The order of the levels of the Hulthén potential

In the continuum in three dimensions, H = −½∇² + V(r) in atomic units, with V(r) = −0.05/(e^(0.05r) − 1). A level's label starts with its number of radial nodes plus ℓ + 1. In what order do the lowest levels come, and how short a proof does each step have?

Bounds are rounded outwards (lower ones down, upper ones up), and each staircase's heights away from the curve that it bounds, sometimes with an extra margin. Gaps between levels come from the printed numbers.

At a fixed energy ε, w = √r times the radial function obeys w″ = Qw in the variable ln r, with Q = (ℓ + ½)² + 2r²(V − ε). By Sturm's theorem its zeros count the sector's levels below ε, and raising Q can only remove zeros. So a staircase above Q can prove that one level is below ε, and a staircase below Q that the next is above. The table lists consecutive levels from a validated integration, with the running number of states, not counting spin. It then gives the gap to the next level, between the middles of their intervals and relative to the lower one's binding energy, a separating ε, and the fewest steps found for the two staircases, with at most 60 each and round radii.

level | E between | states | gap | ε | steps
1s | −0.4754 and −0.4753 | 1 | 79% | −0.21 | 5 + 4
2s | −0.101251 and −0.101249 | 2 | 0.20% | – | none found
2p | −0.101043 and −0.101042 | 5 | 67% | −0.07 | 6 + 6
3s | −0.033369 and −0.033368 | 6 | 0.61% | – | none found
3p | −0.033165 and −0.033164 | 9 | 1.2% | – | none found
3d | −0.032754 and −0.032753 | 14 | 66% | −0.026 | 8 + 7
4s | −0.011251 and −0.011249 | 15 | 1.7% | – | none found
4p | −0.011059 and −0.011058 | 18 | 3.5% | – | none found
4d | −0.010668 and −0.010667 | 23 | – | – | –

On a step of height ±k², let a be k times its length in ln r. Then y = w′/w becomes k(y + k tanh a)/(k + y tanh a) for +k², and k(y − k tan a)/(k + y tan a) for −k². A finite first step starts w at y = k, and the last step adds a zero if it's entered with y < −k. A wall is an infinitely high step, which starts w at zero or ends the count. Each row gives the radius where a step ends, its height (proved in interval arithmetic), a, the new y and the zeros so far. The proof itself uses unrounded a and y.

For 1s < −0.21, Q = 0.25 + 0.42r² − 0.1r²/(e^(0.05r) − 1), and a staircase above Q must give at least one zero:
r | height | a | y | zeros
0.38 | 0.26 | – | 0.5099 | 0
0.92 | −0.44 | 0.5865 | 0.04574 | 0
3.3 | −1.19 | 1.393 | −4.894 | 0
6.5 | 7 | 1.794 | 3.187 | 1
∞ | wall | – | – | 1

For 2s > −0.21, Q = 0.25 + 0.42r² − 0.1r²/(e^(0.05r) − 1), and a staircase below Q must give at most one zero:
r | height | a | y | zeros
0.105 | 0.04 | – | 0.2000 | 0
0.44 | −0.54 | 1.053 | −0.7375 | 0
5.3 | −1.89 | 3.421 | −1.339 | 1
∞ | 2.79 | – | k ≈ 1.670 | 1

For 2p < −0.07, Q = 2.25 + 0.14r² − 0.1r²/(e^(0.05r) − 1), and a staircase above Q must give at least one zero:
r | height | a | y | zeros
1.25 | 2.26 | – | 1.503 | 0
2.2 | 0.05 | 0.1264 | 0.8299 | 0
3.2 | −1.23 | 0.4156 | 0.2560 | 0
7.5 | −2.21 | 1.266 | −2.890 | 0
12 | 4.9 | 1.040 | 74.01 | 1
∞ | wall | – | – | 1

For 3s > −0.07, Q = 0.25 + 0.14r² − 0.1r²/(e^(0.05r) − 1), and a staircase below Q must give at most two zeros:
r | height | a | y | zeros
0.1 | 0.05 | – | 0.2236 | 0
0.33 | −0.39 | 0.7456 | −0.2653 | 0
0.73 | −1.11 | 0.8365 | −1.987 | 0
2.6 | −3.68 | 2.437 | −0.1886 | 1
11.5 | −5.08 | 3.351 | −0.6801 | 2
∞ | 1.74 | – | k ≈ 1.319 | 2

For 3d < −0.026, Q = 6.25 + 0.052r² − 0.1r²/(e^(0.05r) − 1), and a staircase above Q must give at least one zero:
r | height | a | y | zeros
2.85 | 6.26 | – | 2.502 | 0
4.4 | 1.37 | 0.5083 | 1.524 | 0
5.9 | −0.61 | 0.2291 | 0.9222 | 0
7.5 | −2.08 | 0.3461 | 0.3268 | 0
13.5 | −3.17 | 1.047 | −2.089 | 0
17.5 | 0.29 | 0.1398 | −4.366 | 0
25 | 13.66 | 1.318 | 49.66 | 1
∞ | wall | – | – | 1

For 4s > −0.026, Q = 0.25 + 0.052r² − 0.1r²/(e^(0.05r) − 1), and a staircase below Q must give at most three zeros:
r | height | a | y | zeros
0.1 | 0.05 | – | 0.2236 | 0
0.32 | −0.38 | 0.7170 | −0.2384 | 0
0.74 | −1.18 | 0.9107 | −2.283 | 0
3 | −4.85 | 3.083 | −2.029 | 1
18.5 | −9.99 | 5.750 | −0.1178 | 3
24 | −4.45 | 0.5491 | −1.458 | 3
∞ | 5.37 | – | k ≈ 2.317 | 3